Local-energy lower bounds in the S sector of charges −1, −1, +4 with masses 3, 1, ∞

Particles 1, 2 and 3 have charges −1, −1, +4 and masses 3, 1, ∞, and move in continuous space. With ħ = 1,
H = p₁²/6 + p₂²/2 − 4/r₁ − 4/r₂ + 1/r₁₂,
where r₁ and r₂ are measured from particle 3.
The S sector has L = 0 and even parity. Its continuum starts at E∞ = −24, the 1s energy of the pair (1, 3). Bound the bottom E₁ of its spectrum from below without knowing any higher level, with gaps relative to the binding energy B = E∞ − E₁.

Bounds and the final range are rounded outwards (lower ends down, upper ends up). Gaps come from the printed numbers.

Barta's inequality. Take φ = exp(−S), which needn't be normalizable. Writing ψ = φf gives ⟨H⟩ = ∫ |φ|² Σᵢ|∇ᵢf|²/(2mᵢ) + ⟨Hφ/φ⟩, so E₁ is at least the infimum of the local energy Hφ/φ = V + Σᵢ(ΔᵢS − |∇ᵢS|²)/(2mᵢ). The poles of the potential V cancel if S's slope in each distance is exactly that pair's reduced mass times its attraction, here 3 × 4, 1 × 4 and −0.75 × 1. That gives S₀ = 12r₁ + 4r₂ − 0.75r₁₂ and, with θᵢ the angle at particle i,
Hφ/φ = −32.375 + 3 cos θ₁ + 3 cos θ₂.
This is least on a straight line, since a stationary triangle would need all three cosines' coefficients to share a strict sign. With particle 1, 2 or 3 in the middle it is −32.375, −32.375 or −26.375, so E₁ ≥ −32.375. Dropping the repulsion gives −32, which is better. From above, 140 Hylleraas terms give E₁ ≤ −28.7664, which sets the scale B ≈ 4.766.

Cubic corrections. Take S = S₀ + P/(ℓ² + r₁² + r₂²) with ℓ = 0.2, where the cubic P leaves those slopes unchanged wherever two particles meet. Hφ/φ is concave in P, so the best P solves a convex problem. Its terms were dropped one at a time, always the one least missed on a sample of triangles. The table admits them in the reverse order, and gives the best bound so far:
term added | E₁ ≥ | gap/B
r₁³ | −32.375 | 0.76
r₂(r₁² − r₁₂²) | −32.375 | 0.76
r₂² | −31.33 | 0.54
r₂³ | −30.97 | 0.46
[r₁r₂(r₁ + r₂ − r₁₂) + r₁₂(r₁² + r₂²)/2] | −30.37 | 0.34
r₁₂³ | −30.26 | 0.31
r₁(r₂² − r₁₂²) | −29.751 | 0.21
r₁² | −29.551 | 0.16
r₁₂² | −29.548 | 0.16
r₁₂(r₁² − r₂²) | −29.542 | 0.16
With all the terms, ℓ = 0.06 gives −29.81, ℓ = 0.5 gives −29.586 and ℓ = 1 gives −29.8.

Certificates. Clearing denominators turns Hφ/φ − E into a polynomial of degree 11, and its Bernstein coefficients are checked to be nonnegative on boxes of size and shape that cover all triangles, however large. With P's coefficients rounded, which can cost a little,
P = 0.073r₂² − 0.81r₁³ − 0.44r₂(r₁² − r₁₂²) proves E₁ ≥ −31.36;
P = 0.079r₂² − 0.65r₁³ − 0.35r₂³ − 0.39r₂(r₁² − r₁₂²) + 0.13[r₁r₂(r₁ + r₂ − r₁₂) + r₁₂(r₁² + r₂²)/2] proves E₁ ≥ −30.38;
P = 0.133r₁² + 0.0704r₂² − 1.15r₁³ − 0.559r₂³ − 0.2r₁₂³ − 0.331r₁(r₂² − r₁₂²) − 0.525r₂(r₁² − r₁₂²) + 0.467[r₁r₂(r₁ + r₂ − r₁₂) + r₁₂(r₁² + r₂²)/2] proves E₁ ≥ −29.553. On a few triangles, the local energy of S₀ compares as follows with that for the last P, whose three parts use the unrounded slopes:
r₁, r₂, r₁₂ | Hφ/φ for S₀ | S's three slopes | V | terms linear in S | quadratic term | Hφ/φ
0.07, 0.14, 0.07 | −32.38 | 12.0, 3.86, −0.568 | −71.429 | 73.707 | −31.804 | −29.526
0.07, 0.35, 0.28 | −32.38 | 12.0, 3.50, −0.229 | −65.00 | 66.01 | −30.32 | −29.31
0.07, 0.35, 0.42 | −26.38 | 12.0, 3.60, −0.235 | −66.19 | 66.33 | −28.89 | −28.75
0.14, 0.07, 0.07 | −32.38 | 11.6, 4.05, −0.597 | −71.43 | 73.37 | −30.91 | −28.97
0.14, 0.21, 0.28 | −27.69 | 11.7, 3.88, −0.347 | −44.0476 | 43.1324 | −28.4460 | −29.3612
0.28, 0.35, 0.07 | −32.38 | 11.5, 3.77, −0.597 | −11.43 | 13.04 | −29.25 | −27.64
0.35, 0.14, 0.28 | −30.54 | 10.9, 4.21, −0.369 | −36.43 | 38.44 | −27.93 | −25.92
0.42, 0.56, 0.7 | −28.18 | 11.2, 3.75, −0.152 | −15.238 | 14.383 | −27.317 | −28.172

What holds the cubic bound down at ℓ = 0.2. The dual optimum (uncertified) is a distribution over the triangles where Hφ/φ is least. Each row merges nearby triangles and shows the heaviest:
weight | r₁, r₂, r₁₂
56% | 0.140, 0.286, 0.363
22% | infinitely large, as 1.00 : 0.91 : 0.09 (flat)
14% | 0.033, 0.248, 0.215 (flat)
4% | 0.110, 0.044, 0.066 (flat)
2% | infinitely large, as ≈ 0 : 1.00 : 1.00 (flat)
2% | 0.117, 0.022, 0.095 (flat)
< 1% | all others

Higher degrees. Take S = S₀ + P/(ℓ² + r₁² + r₂²)ⁿ, with P of degree 2n + 1 and ℓ from a coarse scan:
n | coefficients | ℓ | E₁ ≥ | gap/B | seconds
1 | 10 | 0.2 | −29.542 | 0.16 | 1
2 | 40 | 0.3 | −28.872 | 0.022 | 5
3 | 98 | 0.2 | −28.7877 | 0.0045 | 40
So −28.7877 ≤ E₁ ≤ −28.7664. The binding energy lies between 4.7664 and 4.7877.